Which solvable potential comes closest to the Debye-screened Cornell potential for charmonium?

In the continuum in three dimensions, H = −0.625∇² + V(r), in GeV and GeV⁻¹, for two quarks of mass 1.6, with V(r) = −0.5e^(−0.2r)/r + (1 − e^(−0.2r)). With n radial nodes, bound the levels (n = 0, ℓ = 3), (n = 1, ℓ = 2) and (n = 2, ℓ = 1) by pointwise comparison with solvable potentials. Errors, in brackets, are relative to the binding energy below V(∞) = 1.

Bounds are rounded outwards (lower ones down, upper ones up). Errors and the gap come from the printed numbers.

Let U be V plus the centrifugal term. If U − W ≥ c everywhere, min–max puts each level above c plus W's level, and U − W ≤ c puts it below. Each c is proved in interval arithmetic, for rounded parameters. Only some of the forms tried are listed. On each side the last is the best, leaving aside any that barely improves on a simpler one. Errors are measured from the middle of the node count's interval.

For n = 0, ℓ = 3, U = −0.5e^(−0.2r)/r + (1 − e^(−0.2r)) + 7.5/r², and a validated node count gives 0.94719 < E < 0.94720.
- The Pöschl–Teller form, W = 0.625[α²s(s − 1)/sinh²(αr) − α²b(b + 1) sech²(αr)], has the level 0.625[−α²(b − s − 2n)²] if b > s + 2n. With α = 0.14, s = 3.31 and b = 5.36: W = 0.093664725/sinh²(0.14r) − 0.4175976 sech²(0.14r) and U − W ≥ 0.99731, tightest at r ≈ 5.3 and 10. Adding 0.625[−(0.14·2.05)²] ≈ −0.05148 gives E ≥ 0.9458 (2.6%).
- Pöschl–Teller, with α = 0.15, s = 4 and b = 5.93: W = 0.16875/sinh²(0.15r) − 0.57789703125 sech²(0.15r) and U − W ≤ 1.00619, tightest at r ≈ 7.0 and 27. Adding 0.625[−(0.15·1.93)²] ≈ −0.05238 gives E ≤ 0.9539 (13%).
- The Kratzer form, W = 0.625[s(s − 1)/r² − b/r], has the level 0.625[−b²/(2n + 2s)²]. With s = 4.8 and b = 6.06: W = 11.4/r² − 3.7875/r and U − W ≤ 1.19822, tightest at r ≈ 8.8. Adding 0.625[−(6.06/9.6)²] ≈ −0.24905 gives E ≤ 0.9492 (3.8%).
- The Eckart form, W = 0.625[s(s − 1)α²/sinh²(αr) − bα coth(αr)], has the level 0.625[−b²/(2n + 2s)² − α²(n + s)²] if b > 2α(n + s)². With α = 0.071, s = 5.19 and b = 7.71: W = 0.0685138063125/sinh²(0.071r) − 0.34213125 coth(0.071r) and U − W ≤ 1.37795, tightest at r ≈ 5.2 and 10. Adding 0.625[−(7.71/10.38)² − 0.36849²] ≈ −0.42969 gives E ≤ 0.9483 (2.1%).
The gap is 4.7%. This is how far the two best curves lie from U:
r | 4 | 5.8 | 8.2 | 11 | 15
probability inside r | 2% | 15% | 49% | 82% | 98%
Pöschl–Teller, below | 0.00647 | 0.00032 | 0.00059 | 0.00009 | 0.00310
Eckart, above | 0.00477 | 0.00019 | 0.00038 | 0.00012 | 0.00359

For n = 1, ℓ = 2, U = −0.5e^(−0.2r)/r + (1 − e^(−0.2r)) + 3.75/r², and a validated node count gives 0.96407 < E < 0.96408.
- Pöschl–Teller, with α = 0.14, s = 2.35 and b = 5.95: W = 0.038863125/sinh²(0.14r) − 0.506568125 sech²(0.14r) and U − W ≥ 0.99114, tightest at r ≈ 3.5 and 13. Adding 0.625[−(0.14·1.6)²] ≈ −0.03136 gives E ≥ 0.9597 (12%).
- Pöschl–Teller, with α = 0.14, s = 3 and b = 6.32: W = 0.0735/sinh²(0.14r) − 0.5667144 sech²(0.14r) and U − W ≤ 1.00226, tightest at r ≈ 7.6 and 34. Adding 0.625[−(0.14·1.32)²] ≈ −0.02134 gives E ≤ 0.9810 (47%).
- Kratzer, with s = 3.8 and b = 5.42: W = 6.65/r² − 3.3875/r and U − W ≤ 1.16815, tightest at r ≈ 11. Adding 0.625[−(5.42/9.6)²] ≈ −0.19922 gives E ≤ 0.9690 (14%).
- Eckart, with α = 0.063, s = 4.11 and b = 6.58: W = 0.0317075968125/sinh²(0.063r) − 0.2590875 coth(0.063r) and U − W ≤ 1.29124, tightest at r ≈ 3.6 and 13. Adding 0.625[−(6.58/10.22)² − 0.32193²] ≈ −0.32385 gives E ≤ 0.9674 (9.3%).

For n = 2, ℓ = 1, U = −0.5e^(−0.2r)/r + (1 − e^(−0.2r)) + 1.25/r², and a validated node count gives 0.97901 < E < 0.97902.
- Pöschl–Teller, with α = 0.15, s = 1.49 and b = 6.45: W = 0.01026703125/sinh²(0.15r) − 0.67573828125 sech²(0.15r) and U − W ≥ 0.9819, tightest at r ≈ 2.0 and 13. Adding 0.625[−(0.15·0.96)²] ≈ −0.01296 gives E ≥ 0.9689 (48%).
- Kratzer, with s = 2.62 and b = 4.13: W = 2.65275/r² − 2.58125/r and U − W ≤ 1.11444, tightest at r ≈ 15. Adding 0.625[−(4.13/9.24)²] ≈ −0.12486 gives E ≤ 0.9896 (50%).
- Eckart, with α = 0.064, s = 3.11 and b = 5.64: W = 0.016798976/sinh²(0.064r) − 0.2256 coth(0.064r) and U − W ≤ 1.24385, tightest at r ≈ 2.5 and 16. Adding 0.625[−(5.64/10.22)² − 0.32704²] ≈ −0.25719 gives E ≤ 0.9867 (37%).

By these comparisons, the step from (n = 0, ℓ = 3) up to (n = 1, ℓ = 2) is between 0.011 and 0.022, which proves their order.